Eight particles with softened gravity: the lowest level of each permutation symmetry

Eight particles of equal mass move in the three-dimensional continuum at zero total momentum, with H = Σpᵢ²/2m + Σv(rᵢⱼ) over 28 pairs and v(r) = −erf(0.25r)/r. Units are ħ = m = 1. Functions of their positions are sorted by Young diagrams, from the symmetric [8] to the antisymmetric [1,1,1,1,1,1,1,1]. Bound the bottom E of the spectrum for each diagram with at most four rows. Which orderings follow?

Bounds and ranges are rounded outwards (lower ends down, upper ends up). Gaps come from the printed numbers.

Pairs. At zero total momentum H is the sum over pairs of ap² + v with a = 2/8 (Hall–Post), so an even pair is above that operator's lowest even level, and an odd pair above its lowest odd one (0 if there is none). These are at least −0.1845 and −0.1319. On average, even pairs outnumber odd ones by the diagram's content, Σ(column − row).
Stars. H is also half the sum, over each choice of a central particle, of the others moving independently around it in ap² + v with a = 1/7 (Lévy-Leblond). They must fill its levels as if each column of the diagram were one kind of fermion. Let Fₙ be the sum of the lowest n states; labels such as 1p count the levels within a partial wave. A column of length n then contributes [(8 − n)Fₙ + nFₙ₋₁]/2. The lowest states are at or above −0.2052 (1s) and −0.1609 (1p ×3).
diagram | content | even, odd pairs | pairs: E ≥
[8] | 28 | 28, 0 | −5.166
[7,1] | 20 | 24, 4 | −4.956
[6,2] | 14 | 21, 7 | −4.798
[6,1,1] | 12 | 20, 8 | −4.746
[5,3] | 10 | 19, 9 | −4.693
[5,2,1] | 7 | 17.5, 10.5 | −4.614
[5,1,1,1] | 4 | 16, 12 | −4.535
[4,4] | 8 | 18, 10 | −4.640
[4,3,1] | 4 | 16, 12 | −4.535
[4,2,2] | 2 | 15, 13 | −4.483
[4,2,1,1] | 0 | 14, 14 | −4.430
[3,3,2] | 0 | 14, 14 | −4.430
[3,3,1,1] | −2 | 13, 15 | −4.377
[3,2,2,1] | −4 | 12, 16 | −4.325
[2,2,2,2] | −8 | 10, 18 | −4.220
Stars beat pairs for none of these; for [2,2,2,2] they give 4 F₄ + 4 F₃ ≥ −4.860.

Upper bounds come from one determinant for each column, a product that has exactly that symmetry because the columns fill nested sets of oscillator orbitals, the lowest being exp(−r²/2s), filled in the order x, y, z, xx, xy, xz, yy, …. With Q quanta, their internal kinetic energy is (Q + 10.5)/2s, and their potential energy is a sum of Talmi integrals Iₖ, the means of v in the densities r²ᵏ exp(−r²/2s). As v is concave in r², any tangent α + λr² lies above it, and that solvable problem bounds E from the same side (envelope theory). The gap to the best lower bound is relative to the size of the lower bound.
diagram | Q | ⟨V⟩ | s | E ≤ | envelope: E ≤ | gap
[8] | 0 | 28I₀ | 4.58 | −5.152 | −4.986 | 0.27%
[7,1] | 1 | 24I₀ + 4I₁ | 4.74 | −4.935 | −4.743 | 0.42%
[6,2] | 2 | (83/4)I₀ + (13/2)I₁ + (3/4)I₂ | 4.91 | −4.724 | −4.506 | 1.5%
[6,1,1] | 2 | 20I₀ + 8I₁ | 4.89 | −4.719 | −4.506 | 0.57%
[5,3] | 3 | (73/4)I₀ + (15/2)I₁ + (9/4)I₂ | 5.08 | −4.520 | −4.275 | 3.7%
[5,2,1] | 3 | 17I₀ + 10I₁ + I₂ | 5.06 | −4.512 | −4.275 | 2.2%
[5,1,1,1] | 3 | 16I₀ + 12I₁ | 5.04 | −4.505 | −4.275 | 0.66%
[4,4] | 4 | (33/2)I₀ + 7I₁ + (9/2)I₂ | 5.28 | −4.324 | −4.051 | 6.8%
[4,3,1] | 4 | (59/4)I₀ + (21/2)I₁ + (11/4)I₂ | 5.24 | −4.312 | −4.051 | 4.9%
[4,2,2] | 4 | 14I₀ + 12I₁ + 2I₂ | 5.22 | −4.307 | −4.051 | 3.9%
[4,2,1,1] | 4 | (53/4)I₀ + (27/2)I₁ + (5/4)I₂ | 5.21 | −4.301 | −4.051 | 2.9%
[3,3,2] | 5 | 12I₀ + 12I₁ + 4I₂ | 5.41 | −4.110 | −3.833 | 7.2%
[3,3,1,1] | 5 | (45/4)I₀ + (27/2)I₁ + (13/4)I₂ | 5.39 | −4.105 | −3.833 | 6.2%
[3,2,2,1] | 5 | (21/2)I₀ + 15I₁ + (5/2)I₂ | 5.37 | −4.099 | −3.833 | 5.2%
[2,2,2,2] | 6 | (31/4)I₀ + (33/2)I₁ + (15/4)I₂ | 5.54 | −3.899 | −3.622 | 7.6%

What follows. The bounds order 71 of the 105 pairs of diagrams, through chains of these steps: [8] is below [7,1]; [7,1] is below [6,2] and [6,1,1]; [6,2] and [6,1,1] are below [5,3], [5,2,1], [5,1,1,1], [4,4] and [4,3,1]; [5,3], [5,2,1] and [5,1,1,1] are below [4,2,2], [4,2,1,1], [3,3,2], [3,3,1,1] and [3,2,2,1]; [4,4], [4,3,1], [4,2,2] and [4,2,1,1] are below [2,2,2,2]. Among them are [6,1,1] < [5,3], [6,1,1] < [4,4] and [5,1,1,1] < [4,2,2], where neither diagram comes from the other by moving boxes downwards. The step from [8] to [7,1] costs between 0.196 and 0.231.